Ground-state bootstrap of a soft mode with three components

On the whole of ℝ³, with ħ = 1, H = ½(p_x² + p_y² + p_z²) + V and
  V = 0.5(x² + y² + z²) + (x² + y² + z²)² − 3(x²y² + x²z² + y²z²).
Bound the ground energy E₀ on both sides.

Bounds, including derived ones, are rounded outwards (lower ones down, upper ones up). Widths, growth factors and percentages come from the printed numbers, and keep two significant digits.

Expanded, V = x⁴ − x²y² − x²z² + y⁴ − y²z² + z⁴ + 0.5x² + 0.5y² + 0.5z². The ground state is invariant under z → −z, y → −y, x → −x, (y, z) → (z, y) and (x, y) → (y, x). The partial derivatives of V are
  V_x = 4x³ − 2xy² − 2xz² + x
  V_y = −2x²y + 4y³ − 2yz² + y
  V_z = −2x²z − 2y²z + 4z³ + z
Stationarity, ⟨[H, O]⟩ = 0, gives
  O = xp_x: ⟨p_x²⟩ = 4⟨x⁴⟩ − 2⟨x²y²⟩ − 2⟨x²z²⟩ + ⟨x²⟩
So E₀ = ⟨ε⟩, with ε = 3x⁴ − 3x²y² − 3x²z² + 3y⁴ − 3y²z² + 3z⁴ + x² + y² + z².

Every state has ⟨O†O⟩ ≥ 0, and the ground state also has ⟨O†[H, O]⟩ ≥ 0, as O cannot lower its energy. For O = ∂_x + W, with a polynomial W, these are ⟨P⟩ ≥ 0 and ⟨N⟩ ≥ 0, where
  P = xV_x + W² − W_x, N = ½V_xx − 2WV_x + 0.5|∇W|², and likewise in the other variables.

From below:
  O = ∂_x + x: P₁ = 4x⁴ − 2x²y² − 2x²z² + 2x² − 1
  O = ∂_y + y: P₂ = −2x²y² + 4y⁴ − 2y²z² + 2y² − 1
  O = ∂_z + z: P₃ = −2x²z² − 2y²z² + 4z⁴ + 2z² − 1
  ε − 0.5P₁ − 0.5P₂ − 0.5P₃ = x⁴ − x²y² − x²z² + y⁴ − y²z² + z⁴ + 1.5
This equals 1.5 + vᵀGv, where the positive pivots of G's Gaussian elimination show that it is a sum of squares:
  v = (y² − z², x² − z²), G = [1, −0.5; −0.5, 1], pivots ≈ 1.0, 0.75
Hence E₀ ≥ 1.5.

From above:
  O = ∂_x + 4.2x: N₄ = −33.6x⁴ + 16.8x²y² + 16.8x²z² − 2.4x² − y² − z² + 9.32
  O = ∂_y + 4.2y: N₅ = 16.8x²y² − 33.6y⁴ + 16.8y²z² − x² − 2.4y² − z² + 9.32
  O = ∂_z + 4.2z: N₆ = 16.8x²z² + 16.8y²z² − 33.6z⁴ − x² − y² − 2.4z² + 9.32
  −ε − 0.23N₄ − 0.23N₅ − 0.23N₆ = 4.728x⁴ − 4.728x²y² − 4.728x²z² + 4.728y⁴ − 4.728y²z² + 4.728z⁴ + 0.012x² + 0.012y² + 0.012z² − 6.4308
This equals −6.6 + 0.036z² + vᵀGv:
  v = (y² − z², x² − z², 1), G = [4.728, −2.364, 0.006; −2.364, 4.728, 0.006; 0.006, 0.006, 0.1692], pivots ≈ 4.7, 3.5, 0.17
Hence E₀ ≤ 6.6.

Give weight 1 to x, y and z and weight 2 to each momentum. Both conditions, for all O up to a total weight, and stationarity, for products of two such O, form a semidefinite program in the moments. Its least and greatest ⟨H⟩ bound E₀, and its duals are checked exactly. The width between the bounds is relative to the zero-point energy, E₀ − min V ≈ 2.18.

constraints | free moments | lower | upper | width | seconds
⟨V⟩ with position moments only | 3 | −0.0001 | none | — | 0.09
weight 2, without ⟨O†[H, O]⟩ ≥ 0 | 3 | 1.49 | none | — | 0.1
weight 2 (13 operators) | 3 | 1.49 | 6.36 | 2.2 | 0.2
weight 3 (32 operators) | 7 | 2.147 | 2.33 | 0.084 | 0.4
weight 4 (71 operators) | 13 | 2.17691 | 2.1794 | 0.0011 | 0.6
weight 5 (140 operators) | 22 | 2.1771575 | 2.177179 | 9.9×10⁻⁶ | 1
weight 6 (259 operators) | 36 | 2.17716083 | 2.17716098 | 6.9×10⁻⁸ | 3

Trial states give E₀ ≤ 2.1866 (Hartree product) and E₀ ≤ 2.17716088 (24 oscillator states a variable). The bootstrap's upper bound passes the first at weight 4.

With constraints left out at weight 4, each bound's distance from the opposite end of the best interval, [2.17716083, 2.17716088], grows by the factor in brackets:

restriction | lower | upper
no product of two momenta | 2.1758 (×5.4) | 2.1814 (×1.9)
no O above weight 2 mixes variables | 1.49 (×2700) | 6.36 (×1900)
no O above weight 2 mixes three variables | 2.17690 (×1.0) | 2.1811 (×1.8)
⟨O†[H, O]⟩ ≥ 0 only to weight 3, stationarity kept | 2.147 (×120) | 2.33 (×68)
⟨O†O⟩ only to weight 3 | 2.1693 (×31) | 2.215 (×17)

The same constraints bound other means. The further columns are uncertified.

mean of | certified at weight 4 | a loose optimum at weight 2, without ⟨O†[H, O]⟩ ≥ 0 | Hartree product state
x² | [0.2961, 0.2979] | 0.50 | 0.29
x²y² | [0.0946, 0.0964] | not fixed | 0.086
x⁴ | [0.2378, 0.2392] | not fixed | 0.23
p_x² | [0.8682, 0.8697] | 0.50 | 0.87

The covariance of x² and y² is in [0.0058, 0.0088], so they are correlated. A Gaussian with variances 0.28, 0.28 and 0.28 gives E₀ ≤ 2.2297, above the best upper bound by 2.4% of the zero-point energy. The harmonic approximation min V + ½Σω, with min V ≈ 0 and ω ≈ 1, 1, 1, gives 1.5, which is provably too low.